Quenched free energy of dimers bound cooperatively to a disordered chain

Dimers cover pairs of neighbouring sites of an infinite chain without overlapping. A step adds a site, with weight v if it is empty or u if a dimer starts there, times x if that dimer touches the one before. Steps are independently of type A with v = 2 or B with v = 1, with probabilities 3/4 and 1/4, and x = 3 and u = 1 throughout. Bound γ = lim ⟨ln Z⟩/N = −βf per step.

Bounds are rounded outwards (lower ones down, upper ones up), and the gaps between them come from the printed numbers.

The state is the last site: empty, a dimer's start or its end. From the old state (row) to the new (column), the transfer matrices are A = [2 1 0; 0 0 1; 2 3 0] and B = [1 1 0; 0 0 1; 1 3 0].

By Jensen, averaging Z itself bounds γ from above: (3/4)A + (1/4)B = [7 4 0; 0 0 4; 7 12 0]/4 has the characteristic polynomial 4λ³ − 7λ² − 12λ + 14 and top eigenvalue 2.3925, so γ ≤ 0.8724. Multiplying each type's matrix by some c > 0 only adds ⟨ln c⟩ to γ, but can improve this annealed bound (Morita). Annealing shifts the types' frequencies to 0.800 and 0.200, and c = (3, 4) counters that. It gives [22 13 0; 0 0 13; 22 39 0]/4, with eigenvalue 7.6567, and subtracting (3/4) ln 3 + (1/4) ln 4 leaves γ ≤ 0.8651. Such weights on runs of 2, 3 and 4 steps give 0.864989, 0.864986 and 0.864984. From below, ln Z is convex in the entries' logarithms, so each entry may be replaced by its geometric mean: [1.6818 1 0; 0 0 1; 1.6818 3 0] has eigenvalue 2.3493, and γ ≥ 0.8541.

End the product of matrices with the column e = (1, 1, 2), which doesn't change γ. A step M after the k steps W multiplies Z by a weighted mean of the ratios of WMe's components to We's, whatever came earlier. So the mean logarithms of the least and greatest ratio bound γ.
k = 0: Ae = (3, 2, 5): 2 to 3; Be = (2, 2, 4): 2. So ln 2 ≤ γ ≤ (3/4) ln 3 + (1/4) ln 2, or 0.693 ≤ γ ≤ 0.998.
k = 1: AAe = (8, 5, 12): 12/5 to 8/3; ABe = (6, 4, 10): 2; BAe = (5, 5, 9): 9/4 to 5/2; BBe = (4, 4, 8): 2. So (9/16) ln(12/5) + (1/4) ln 2 + (3/16) ln(9/4) ≤ γ ≤ (9/16) ln(8/3) + (1/4) ln 2 + (3/16) ln(5/2), or 0.817 ≤ γ ≤ 0.897.
k = 2: AAAe = (21, 12, 31): 12/5 to 21/8; AABe = (16, 10, 24): 2; ABAe = (15, 9, 25): 9/4 to 5/2; ABBe = (12, 8, 20): 2; BAAe = (13, 12, 23): 12/5 to 13/5; BABe = (10, 10, 18): 2; BBAe = (10, 9, 20): 9/4 to 5/2; BBBe = (8, 8, 16): 2. So 0.817 ≤ γ ≤ 0.887.
k = 3: AAAAe = (54, 31, 78): 78/31 to 31/12; AAABe = (42, 24, 62): 2; AABAe = (39, 25, 57): 19/8 to 5/2; AABBe = (32, 20, 48): 2; ABAAe = (38, 23, 62): 62/25 to 23/9; ABABe = (30, 18, 50): 2; ABBAe = (29, 20, 47): 47/20 to 5/2; ABBBe = (24, 16, 40): 2; BAAAe = (33, 31, 57): 57/23 to 31/12; BAABe = (26, 24, 46): 2; BABAe = (24, 25, 42): 7/3 to 5/2; BABBe = (20, 20, 36): 2; BBAAe = (25, 23, 49): 49/20 to 23/9; BBABe = (20, 18, 40): 2; BBBAe = (19, 20, 37): 37/16 to 5/2; BBBBe = (16, 16, 32): 2. So 0.849 ≤ γ ≤ 0.878.

Gaps are relative to the plain annealed bound's excess over the last row's midpoint, 0.0074.
k | sequences | γ ≥ | γ ≤ | gap | time
3 | 16 | 0.849 | 0.878 | 392% | <0.01 s
4 | 32 | 0.849 | 0.873 | 324% | <0.01 s
5 | 64 | 0.858 | 0.873 | 203% | <0.01 s
6 | 128 | 0.858 | 0.869 | 149% | <0.01 s
7 | 256 | 0.8622 | 0.8688 | 89% | <0.01 s
8 | 512 | 0.8622 | 0.8668 | 62% | <0.01 s
10 | 2,048 | 0.8637 | 0.8658 | 28% | 0.01 s
12 | 8,192 | 0.86445 | 0.86534 | 12% | 0.04 s
14 | 32,768 | 0.86474 | 0.86515 | 5.5% | 0.2 s
16 | 131,072 | 0.86487 | 0.86506 | 2.6% | 0.6 s
18 | 524,288 | 0.864935 | 0.865016 | 1.1% | 3 s

The periodic chain AABA = [14 11 7; 10 11 2; 18 13 13] grows at 0.8599 per step, below γ. Long pure stretches, with eigenvalues (1 + √17)/2 and 2, give 0.8787, above γ.